Bottom of the lowest band, from local energies, in an orthorhombic lattice with space group Pna2₁

A particle in the infinite continuum has H = −∇² + V, where

V = 0.8 C₁ − 0.5 C₂ + 0.5 C₃ + C₄
C₁ = cos x cos y
C₂ = sin y sin z
C₃ = sin y cos z
C₄ = sin x cos y sin z

The coordinates are the phases bᵢ·r of the cell's reciprocal basis, so ∇² = ∂x² + 1.5∂y² + 2∂z², with energies in units of ħ²b₁²/2m. Reciprocal vectors G = (h, j, l) have integer entries, and |G|² = h² + 1.5j² + 2l². Bound the least energy E₀, which is measured from V's mean.

Bounds are rounded outwards (lower ones down, upper ones up). Percentages come from the printed numbers.

Term by term V ≥ −(0.8×1 + 0.5×1 + 0.5×1 + 1×1) = −2.8, and subdividing the cell proves V ≥ v = −1.4. To improve on E₀ ≥ −1.4, write H = (∇ + ∇S)†·(∇ + ∇S) + ε, with S real and periodic. Here ε = V + ∇²S − |∇S|² is the local energy of exp(−S). The first term is nonnegative and annihilates exp(−S), so min ε ≤ E₀ ≤ max ε (Barta).

Build S from C₁, C₂, C₃ and C₄. Each symmetrized wave C below has −∇²C = tC, so its coefficient in ∇Cᵢ·∇Cⱼ is that in CᵢCⱼ times (tᵢ + tⱼ − t)/2.

wave | t | size at most
C₁ | 2.5 | 1
C₂ | 3.5 | 1
C₃ | 3.5 | 1
C₄ | 4.5 | 1
C₅ = cos 2x | 4 | 1
C₆ = sin 2x sin z | 6 | 1
C₇ = cos 2y | 6 | 1
C₈ = sin x sin 2y | 7 | 1
C₉ = cos 2z | 8 | 1
C₁₀ = sin 2z | 8 | 1
C₁₁ = cos x sin 2y sin z | 9 | 1
C₁₂ = cos x sin 2y cos z | 9 | 1
C₁₃ = cos 2x cos 2y | 10 | 1
C₁₄ = sin 2x cos 2y sin z | 12 | 1
C₁₅ = cos 2x cos 2z | 12 | 1
C₁₆ = cos 2y cos 2z | 14 | 1
C₁₇ = cos 2y sin 2z | 14 | 1
C₁₈ = sin x sin 2y cos 2z | 15 | 1
C₁₉ = sin x sin 2y sin 2z | 15 | 1
C₂₀ = cos 2x cos 2y cos 2z | 18 | 1

C₁² = 1/4 + (1/4) C₅ + (1/4) C₇ + (1/4) C₁₃, so |∇C₁|² = 5/8 + (1/8) C₅ − (1/8) C₇ − (5/8) C₁₃
C₁C₂ = (1/2) C₁₁, so ∇C₁·∇C₂ = −(3/4) C₁₁
C₁C₃ = (1/2) C₁₂, so ∇C₁·∇C₃ = −(3/4) C₁₂
C₁C₄ = (1/4) C₆ + (1/4) C₁₄, so ∇C₁·∇C₄ = (1/8) C₆ − (5/8) C₁₄
C₂² = 1/4 − (1/4) C₇ − (1/4) C₉ + (1/4) C₁₆, so |∇C₂|² = 7/8 − (1/8) C₇ + (1/8) C₉ − (7/8) C₁₆
C₂C₃ = (1/4) C₁₀ − (1/4) C₁₇, so ∇C₂·∇C₃ = −(1/8) C₁₀ + (7/8) C₁₇
C₂C₄ = (1/4) C₈ − (1/4) C₁₈, so ∇C₂·∇C₄ = (1/8) C₈ + (7/8) C₁₈
C₃² = 1/4 − (1/4) C₇ + (1/4) C₉ − (1/4) C₁₆, so |∇C₃|² = 7/8 − (1/8) C₇ − (1/8) C₉ + (7/8) C₁₆
C₃C₄ = (1/4) C₁₉, so ∇C₃·∇C₄ = −(7/8) C₁₉
C₄² = 1/8 − (1/8) C₅ + (1/8) C₇ − (1/8) C₉ − (1/8) C₁₃ + (1/8) C₁₅ − (1/8) C₁₆ + (1/8) C₂₀, so |∇C₄|² = 9/16 − (5/16) C₅ + (3/16) C₇ − (1/16) C₉ + (1/16) C₁₃ − (3/16) C₁₅ + (5/16) C₁₆ − (9/16) C₂₀

For S = s₁C₁ + s₂C₂ + s₃C₃ + s₄C₄, ε has mean −0.625 s₁² − 0.875 s₂² − 0.875 s₃² − 0.5625 s₄², and its terms include C₁ times 0.8 − 2.5 s₁, C₂ times −0.5 − 3.5 s₂, C₃ times 0.5 − 3.5 s₃ and C₄ times 1 − 4.5 s₄.

The coefficients 0.32, −1/7, 1/7 and 2/9 would make ∇²S cancel V. Tuned for a term-by-term estimate, S = 0.32 C₁ − 0.14 C₂ + 0.14 C₃ + 0.22 C₄ gives
ε = −0.125525 − 0.01 C₂ + 0.01 C₃ + 0.01 C₄ + 0.002325 C₅ − 0.0176 C₆ + 0.008625 C₇ + 0.0077 C₈ + 0.003025 C₉ − 0.0049 C₁₀ − 0.0672 C₁₁ + 0.0672 C₁₂ + 0.060975 C₁₃ + 0.088 C₁₄ + 0.009075 C₁₅ − 0.015125 C₁₆ + 0.0343 C₁₇ + 0.0539 C₁₈ + 0.0539 C₁₉ + 0.027225 C₂₀.
The waves add up to at most 0.5511 in size, so E₀ ≥ −0.677.

Tuned for the true minimum, S = 0.27 C₁ − 0.13 C₂ + 0.12 C₃ + 0.21 C₄ gives
ε = −0.09775625 + 0.125 C₁ − 0.045 C₂ + 0.08 C₃ + 0.055 C₄ + 0.00466875 C₅ − 0.014175 C₆ + 0.00475625 C₇ + 0.006825 C₈ + 0.00244375 C₉ − 0.0039 C₁₀ − 0.05265 C₁₁ + 0.0486 C₁₂ + 0.04280625 C₁₃ + 0.070875 C₁₄ + 0.00826875 C₁₅ − 0.01159375 C₁₆ + 0.0273 C₁₇ + 0.047775 C₁₈ + 0.0441 C₁₉ + 0.02480625 C₂₀.
At (0, π/2, π), ε ≈ −0.223, and subdivision proves −0.252 ≤ ε ≤ 0.16 everywhere.

Since min ε is concave in S, it can be maximized numerically, and then proved by subdivision. The listed waves join S in order of their terms' sizes in the last ε above. The shortfall is measured from the upper end of −0.12451 ≤ E₀ ≤ −0.12450, which Ritz's method and a Schur complement give in 483 fully symmetric functions (the ground state is positive, so it has that symmetry).

waves in S | rounded coefficients of C₁, C₂, C₃, C₄ | E₀ ≥ | relative shortfall | time
C₁, C₂, C₃ and C₄ | 0.26, −0.13, 0.12, 0.21 | −0.249 | 100% | 0.1 s
+ C₁₁, C₁₄ | 0.28, −0.13, 0.13, 0.21 | −0.232 | 86% | 0.3 s
+ C₁₂, C₁₈, C₁₉ | 0.28, −0.13, 0.12, 0.22 | −0.219 | 76% | 0.3 s
+ C₆, C₁₃, C₁₆, C₁₇, C₂₀ | 0.31, −0.14, 0.14, 0.22 | −0.148 | 19% | 2.7 s
+ C₅, C₇, C₈, C₉, C₁₀, C₁₅ | 0.31, −0.14, 0.14, 0.22 | −0.138 | 11% | 6.1 s
+ 20 more from the previous row's ε | 0.31, −0.14, 0.14, 0.22 | −0.1286 | 3.3% | 1.1 s

Add one wave to C₁, C₂, C₃ and C₄ and optimize again, for six of the 16 others. C₁₁ with a rounded coefficient of −0.0029 gives E₀ ≥ −0.241 (removing 6.4% of the shortfall), C₁₄ with 0.0057 gives −0.232 (14%) and C₁₈ with 0.0020 gives −0.242 (5.6%). C₁₂, C₁₃ and C₁₉ each remove little or nothing.

Second-order perturbation theory gives −0.8²×(1/4)/2.5 − 0.5²×(1/4)/3.5 − 0.5²×(1/4)/3.5 − 1²×(1/8)/4.5 ≈ −0.1275, which is provably too low, by about 2.4% of |E₀|.